Gap of a frustration-free condensate with 4 modes

N bosons with annihilators a, b, c, d have the Hamiltonian H/N, where H = B₁†B₁ + B₂†B₂ + B₃†B₃ + B₄†B₄ + B₅†B₅ + B₆†B₆ + B₇†B₇ and
B₁ = a² − c²
B₂ = ab − ac
B₃ = ab − c²
B₄ = ac − bc
B₅ = ad − bc
B₆ = b² − bc
B₇ = bc − d²
Bound the least nonzero level Δ as N → ∞.

All bounds are rounded outwards (lower ones down, upper ones up). The percentage width comes from the printed bounds.

H is a sum of positive terms hᵢⱼ, one for each pair of particles. On monomials in the creation operators it acts by differentiation, and is an integer matrix. Two particles: H = [[2,0,0,0,0,0,−2,0], [0,2,−1,0,0,0,−2,0], [0,−1,2,0,0,−1,0,0], [0,0,0,1,0,−1,0,0], [0,0,0,0,2,−1,0,0], [0,0,−1,−1,−2,4,0,−2], [−2,−1,0,0,0,0,4,0], [0,0,0,0,0,−1,0,2]] on a²,ab,ac,ad,b²,bc,c²,d²; and H = 0 on any other pair. So a pair term has norm at most 5.729.

Upper bounds. A condensate φ on which every B vanishes has zero energy. Move one boson to an eigenvector of the weighted sum of ∇B∇Bᵀ/|φ|². That state is an eigenstate of H/N up to an error of order 1/√N, so each nonzero eigenvalue x is at least Δ. For example, by amplitudes a:b:c:d,
1:1:1:1 has [[7,−1,−7,1], [−1,6,−2,−3], [−7,−2,12,−3], [1,−3,−3,5]]/4, x(8x³ − 60x² + 125x − 71) = 0, so Δ ≤ 0.9362.

Lower bounds. H² sums products of pair terms that coincide (≥ 0), share one particle (T) or are disjoint (R ≥ 0). If T + tR ≥ κH for n particles and some fixed t, averaging over the n-subsets of N particles gives T + tR(n − 3)/(N − 3) ≥ κH(N − 2)/(n − 2). For large N the left side is at most H², so Δ ≥ κ/(n − 2).

Lower bounds on Δ as n grows. Knabe's version uses only the n-particle gap ε and the pair term's norm, and the other columns are κ/(n − 2):
n | largest matrix | gap ε of H ≥ | Knabe (ε − 5.729)/(n − 2) | t = 0 | t = 1 | t = 100 | seconds
3 | 20 | 0.6764 | none | fails (≈ −1.5) | fails (≈ −1.5) | fails (≈ −1.5) | 0.02
4 | 35 | 1.977 | none | fails (≈ −0.73) | fails (≈ −0.26) | 0.518 | 0.03
5 | 56 | 3.213 | none | fails (≈ −0.15) | 0.202 | 0.915 | 0.03
7 | 120 | 5.169 | none | 0.213 | 0.525 | 0.9270 | 0.07
10 | 286 | 8.012 | 0.285 | 0.443 | 0.688 | 0.9310 | 0.4

So 0.9310 ≤ Δ ≤ 0.9362, a width of 0.56% of the upper bound. A worst state (uncertified) at n = 10, t = 100 has mean composition 27:24:23:26%, against 25:25:25:25% for the best condensate above.